A ring of 19 squares around 1/10 of a flux quantum

· A · · · ·
B C D E · ·
F ○ G H I J
K L M N O ·
P Q R S · ·

A flux f = 1/10 threads the hole ○, and the lettered unit squares are field-free, with Neumann walls. Bound the lowest eigenvalue λ₁ of the continuum magnetic Laplacian.

Bounds, including those on the difference between two levels, are rounded outwards (lower ones down, upper ones up). Gaps and that difference come from the printed bounds.

For an upper bound, let ψ have constant modulus, and let its phase change only across the strips from the hole to the outside: F of length 1; AC and LQ of length 2; GHIJ of length 4. They add like resistors, to Σ1/length = 9/4, so λ₁ ≤ (π/5)²/(19×9/4) ≤ 0.00924.

From below, split ψ into its means on the squares and a remainder, which costs at least π². That gives 1/λ₁ ≤ 1/a + 1/π², where a is the lowest level of the squares' graph Laplacian, with the phase π/5 on KL and PQ. Less 0.00317, that matrix has these Gaussian pivots:

square | neighbours | diagonal | pivot
A | C | 0.99683 | 0.997
B | C F | 1.99683 | 1.997
C | A B D | 2.99683 | 1.493
D | C E G | 2.99683 | 2.327
E | D H | 1.99683 | 1.567
F | B K | 1.99683 | 1.266
G | D H M | 2.99683 | 2.423
H | E G I N | 3.99683 | 2.668
I | H J O | 2.99683 | 2.622
J | I | 0.99683 | 0.615
K | F L P | 2.99683 | 2.188
L | K M Q | 2.99683 | 2.540
M | G L N R | 3.99683 | 3.027
N | H M O S | 3.99683 | 3.009
O | I N | 1.99683 | 0.822
P | K Q | 1.99683 | 1.427
Q | L P R | 2.99683 | 1.470
R | M Q S | 2.99683 | 1.423
S | N R | 1.99683 | 4.6×10⁻⁶

All 19 are positive, so a > 0.00317 and λ₁ ≥ 0.00316. On Crouzeix–Raviart triangles of diameter h:

h | edges | Liu's bound | linear Ritz | gap/Ritz | time
1 | 127 | 0.00349 | 0.00460 | 24% | 20 ms
1/2 | 482 | 0.00377 | 0.00422 | 11% | 40 ms
1/4 | 1876 | 0.00389 | 0.00408 | 4.7% | 70 ms
1/8 | 7400 | 0.003951 | 0.004023 | 1.8% | 0.3 s

Given Liu's bound on a higher level, Lehmann–Goerisch with quartic elements encloses two.

f | graph bound | given | λ₁ | λ₂ | strips' bound
1/10 | 0.00316 | λ₃ ≥ 0.431 | 0.003986 to 0.003987 | 0.3014 to 0.3015 | 4π²/4275 ≤ 0.00924
1/5 | 0.0122 | λ₃ ≥ 0.446 | 0.01548 to 0.01549 | 0.2682 to 0.2684 | 16π²/4275 ≤ 0.0370
3/10 | 0.0260 | λ₃ ≥ 0.46 | 0.03276 to 0.03278 | 0.2304 to 0.2305 | 4π²/475 ≤ 0.0832
2/5 | 0.0407 | λ₃ ≥ 0.468 | 0.05129 to 0.05130 | 0.1980 to 0.1981 | 64π²/4275 ≤ 0.148
9/20 | 0.0460 | λ₃ ≥ 0.47 | 0.05794 to 0.05795 | 0.1877 to 0.1878 | 9π²/475 ≤ 0.188
1/2 | 0.0480 | λ₃ ≥ 0.471 | 0.06046 to 0.06047 | 0.1840 to 0.1841 | 4π²/171 ≤ 0.231

At f = 1/2 they avoid crossing by 0.123 to 0.124, and the lower quartic state has these probabilities, in percent and uncertified:

  · 1.6   ·   ·   ·   ·
0.2 1.5 4.3 6.3   ·   ·
0.5   ○ 5.7 7.3 8.9 9.9
2.7 4.5 6.4 7.7 8.8   ·
4.2 5.2 6.6 7.7   ·   ·